Sturmian bounds for He₄H₂⁹⁺ as a piece of the diamond lattice

Nuclei 1–6, of charges 2, 2, 1, 1, 2, 2, are fixed at (0,0,3), (1,1,2), (2,0,1), (3,1,0), (4,2,1) and (5,3,0), in units of 0.8/√3. An electron in ℝ³, at distances r₁, …, r₆ from them, has H = −½Δ − 2/r₁ − 2/r₂ − 1/r₃ − 1/r₄ − 2/r₅ − 2/r₆ in atomic units. We enclose its ground energy E.

Bounds are rounded outwards (lower ones down, upper ones up), and the ratios Mv/v up for E's lower bound and down for its upper one. Gaps and percentages of −E come from the printed bounds.

The point group C₂ makes the sites within {1,6}, {2,5} and {3,4} equivalent. The table gives the distances Rᵢⱼ, the potential of the other charges Zⱼ, and ⟨H⟩ (rounded up) in each nucleus's own 1s orbital. Distances, overlaps and matrices are shown rounded, but used unrounded.
site | to 1 | to 2 | to 3 | to 4 | to 5 | to 6 | Σ Zⱼ/Rᵢⱼ | 1s energy
1 | 0 | 0.8 | 1.31 | 2.01 | 2.26 | 3.03 | 5.31 | −7.02
2 | 0.8 | 0 | 0.8 | 1.31 | 1.53 | 2.26 | 6.70 | −8.28
3 | 1.31 | 0.8 | 0 | 0.8 | 1.31 | 2.01 | 7.81 | −6.37
Site 2 gives E ≤ −8.28, and merging all 10 units of charge gives E ≥ −50.

In the inner product of −½Δ + k²/2, k/rᵢ = Σₙ Pᵢₙ/n, where Pᵢₙ projects on the n² Sturmians of shell n about site i (hydrogen orbitals, all with exponent k). So H ≥ −k²/2 exactly when K = Σ ZᵢPᵢₙ/n is at most k (Birman–Schwinger). Past shell N, replacing 1/n by 1/(N+1) raises K and gives a lower bound on E, while replacing it by 0 gives an upper bound. As Σₙ Pᵢₙ = 1, either leaves a finite matrix.

For N = 1, K ≤ 5 + ½Σ ZᵢPᵢ₁, and that sum's nonzero eigenvalues are those of Mᵢⱼ = S(Rᵢⱼ)Zⱼ, with the overlap S(R) = (1+kR)e^(−kR). For a positive v, the top one lies between the least and greatest (Mv)ᵢ/vᵢ (Collatz–Wielandt). At k = 6.1, S(0.8) = 0.045, S(1.31) = 0.0031, S(1.53) = 0.00090 and the rest are under 0.0005. Here are M, with its columns summed over equivalent sites, and a v:
M | 1,6 | 2,5 | 3,4 | v | Mv/v
1 | 2.000 | 0.089 | 0.003 | 1 | 2.093
2 | 0.089 | 2.002 | 0.048 | 1 | 2.139
3 | 0.006 | 0.096 | 1.045 | 1 | 1.147
So K ≤ 5 + 2.139/2 ≤ 6.1, and E ≥ −18.605.
For the upper bound, K ≥ Σ ZᵢPᵢ₁. At k = 2.9, S(0.8) = 0.326, S(1.31) = 0.108, S(1.53) = 0.064, S(2.01) = 0.020, S(2.26) = 0.011 and S(3.03) = 0.0015. Here are M, with its columns summed over equivalent sites, and a v:
M | 1,6 | 2,5 | 3,4 | v | Mv/v
1 | 2.003 | 0.674 | 0.128 | 4 | 2.941
2 | 0.674 | 2.128 | 0.435 | 5 | 2.927
3 | 0.257 | 0.869 | 1.326 | 3 | 3.117
So K reaches 2.927 ≥ 2.9, and E ≤ −4.205.

More shells, with k tuned, give these bounds in interval arithmetic. Only functions invariant under C₂ are needed, as the ground state is positive.
N | functions | tail 10/(N+1) | lower | upper | gap/(−E) | time
1 | 3 | 5 | −18.3 | −4.2 | 157% | 10 ms
2 | 15 | 10/3 | −12.0 | −5.9 | 68% | 10 ms
3 | 42 | 5/2 | −10.1 | −7.2 | 32% | 10 ms
4 | 90 | 2 | −9.42 | −8.06 | 15% | 20 ms
6 | 273 | 10/7 | −9.09 | −8.72 | 4.1% | 80 ms
8 | 612 | 10/9 | −9.03 | −8.90 | 1.4% | 0.4 s
12 | 1950 | 10/13 | −9.001 | −8.969 | 0.36% | 10 s
From N = 8 to 12 the gap falls like N^−3.5. The upper bound passes site 2's −8.28 by N = 6. An uncertified Ritz calculation in 330 Gaussians gives −8.989.

A cut only misprices the weight beyond it. Here, uncertified, are the N = 12 trial state's weights ⟨Pᵢₙ⟩ in percent, the Gaussians' ⟨1/rᵢ⟩ = −∂E/∂Zᵢ, and the same derivative of the N = 2 lower bound.
site | n=1 | 2 | 3 | 4 | 5 | n>5 | ⟨1/rᵢ⟩ | at N=2
1 | 7.1 | 13.9 | 19.9 | 16.5 | 12.0 | 30.6 | 0.846 | 2.06
2 | 29.9 | 21.1 | 15.5 | 14.3 | 10.1 | 9.1 | 1.41 | 2.31
3 | 14.1 | 30.3 | 27.0 | 15.1 | 7.7 | 5.8 | 1.18 | 1.51
So ⟨−½Δ⟩ ≈ −8.989 + 4×0.846 + 4×1.41 + 2×1.18 ≈ 2.4. Cutting only some sites from 8 shells to 2 drops the lower bound from −9.026 to −10.18 for {1,6} (13% of −E), −9.654 for {2,5} (7.0%) and −9.283 for {3,4} (2.9%).

Taking one nucleus away, with the others fixed, releases its repulsion less the rise in E:
removed | N | new E | repulsion lost | net energy released
1 | 8 | [−7.903, −7.844] | [10.612, 10.613] | [9.455, 9.547]
2 | 8 | [−7.49, −7.34] | [13.409, 13.410] | [11.74, 11.94]
3 | 8 | [−8.05, −7.90] | [7.805, 7.806] | [6.70, 6.89]
Losing nucleus 2 provably releases most among these.